Spectral gap of a quantum tree with 14 vertices and 13 wires

The wires are AB, CD, DF, DG, FH, FL, GI, HJ of length 1; BC, BK, CE, GM, HN of length 3. The Hamiltonian is −d²/dx², with ψ continuous and outgoing slopes that add up to zero at each vertex, so λ₁ = 0. Bound the gap λ₂. Then enclose the next levels.

Bounds are rounded outwards (lower ones down, upper ones up). Percentages and ratios come from the printed bounds.

Cutting any wire disconnects the graph, so rearrangement compares it only with an interval of the same length 23 (Nicaise): λ₂ ≥ π²/529 ≥ 0.0186.

From above, take ψ linear on each wire, with A = 8, B = 8, C = 1, D = −2, E = 1, F = −4, G = −3, H = −5, I = −3, J = −5, K = 10, L = −4, M = −4, N = −7.

wire | ℓ | ∫ψ′² | ∫ψ | ∫ψ²
AB | 1 | 0 | 8 | 64
BC | 3 | 49/3 | 27/2 | 73
BK | 3 | 4/3 | 27 | 244
CD | 1 | 9 | −1/2 | 1
CE | 3 | 0 | 3 | 3
DF | 1 | 4 | −3 | 28/3
DG | 1 | 1 | −5/2 | 19/3
FH | 1 | 1 | −9/2 | 61/3
FL | 1 | 0 | −4 | 16
GI | 1 | 0 | −3 | 9
GM | 3 | 1/3 | −21/2 | 37
HJ | 1 | 0 | −5 | 25
HN | 3 | 4/3 | −18 | 109
all | 23 | 103/3 | 1/2 | 617

With its mean removed, λ₂ ≤ (103/3)/(617 − (1/2)²/23) = 9476/170289 ≤ 0.05565.

On all such functions, ∫ψ′² − 0.054∫ψ² has the diagonal (0.982, 1.541, 1.541, 2.946, 0.2793, 2.946, 2.243, 2.243, 0.982, 0.982, 0.2793, 0.982, 0.2793, 0.2793) and the off-diagonals −1.009 for ℓ = 1 and −0.3603 for ℓ = 3. Of its pivots 0.982, 0.504, 1.28, 2.15, 0.141, 2.35, 1.49, 1.77, 0.283, 0.370, −0.330, 0.384, 0.115, 0.011, one is negative, so these functions' gap exceeds 0.054. The rest of a general ψ vanishes at the vertices, adds its energy without a cross term, and costs at least π²/9. By Cauchy–Schwarz, 1/λ₂ ≤ 1/0.054 + 9/π², so λ₂ ≥ 0.05146. Dividing the wires into equal elements, the same two arguments give:

length | nodes | lower | upper | width/upper | time
1 | 24 | 0.05310 | 0.05340 | 0.56% | 2 ms
1/2 | 47 | 0.053147 | 0.053220 | 0.14% | 3 ms
1/4 | 93 | 0.053157 | 0.053176 | 0.036% | 6 ms
1/8 | 185 | 0.0531597 | 0.0531643 | 0.0087% | 20 ms

On a wire of length ℓ, a solution of energy k² is fixed by its end values, which allows an exact count. The number of levels below k² is Σ⌊kℓ/π⌋ plus the number of negative Gaussian pivots of the vertex matrix with diagonal Σ cot kℓ and off-diagonals −1/sin kℓ.

Here every kℓ is below π, so only the pivots count.

k | pivots, A to N | count
0.23056 | 4.26, 2.18, 5.55, 9.33, 0.600, 10.2, 6.44, 7.65, 1.21, 1.60, −1.54, 1.65, 0.475, 0.00016 | 1
0.23057 | 4.26, 2.18, 5.55, 9.33, 0.600, 10.2, 6.44, 7.65, 1.21, 1.60, −1.54, 1.65, 0.474, −0.00012 | 2

The count alone gives 0.0531579 ≤ λ₂ ≤ 0.0531626, and its lower bound is 2.9 times the first one. The elements' best lower bound is sharper, so in all 0.0531597 ≤ λ₂ ≤ 0.0531626.

The same count encloses the next levels, here beside Friedlander's lower bound (nπ/46)² and the levels ((n − 1)π/23)² of an interval, which are no bound in general.

n | Friedlander | interval | lower | upper
3 | 0.0419 | 0.0746 | 0.1077 | 0.1078
4 | 0.0746 | 0.168 | 0.1638 | 0.1639
5 | 0.116 | 0.299 | 0.4017 | 0.4019
6 | 0.167 | 0.466 | 0.4805 | 0.4806
7 | 0.228 | 0.672 | 0.6752 | 0.6753
8 | 0.298 | 0.914 | 0.9194 | 0.9195
9 | 0.377 | 1.19 | 1.125 | 1.126
10 | 0.466 | 1.51 | 1.717 | 1.719
11 | 0.564 | 1.87 | 2.467 | 2.468
12 | 0.671 | 2.26 | 2.467 | 2.468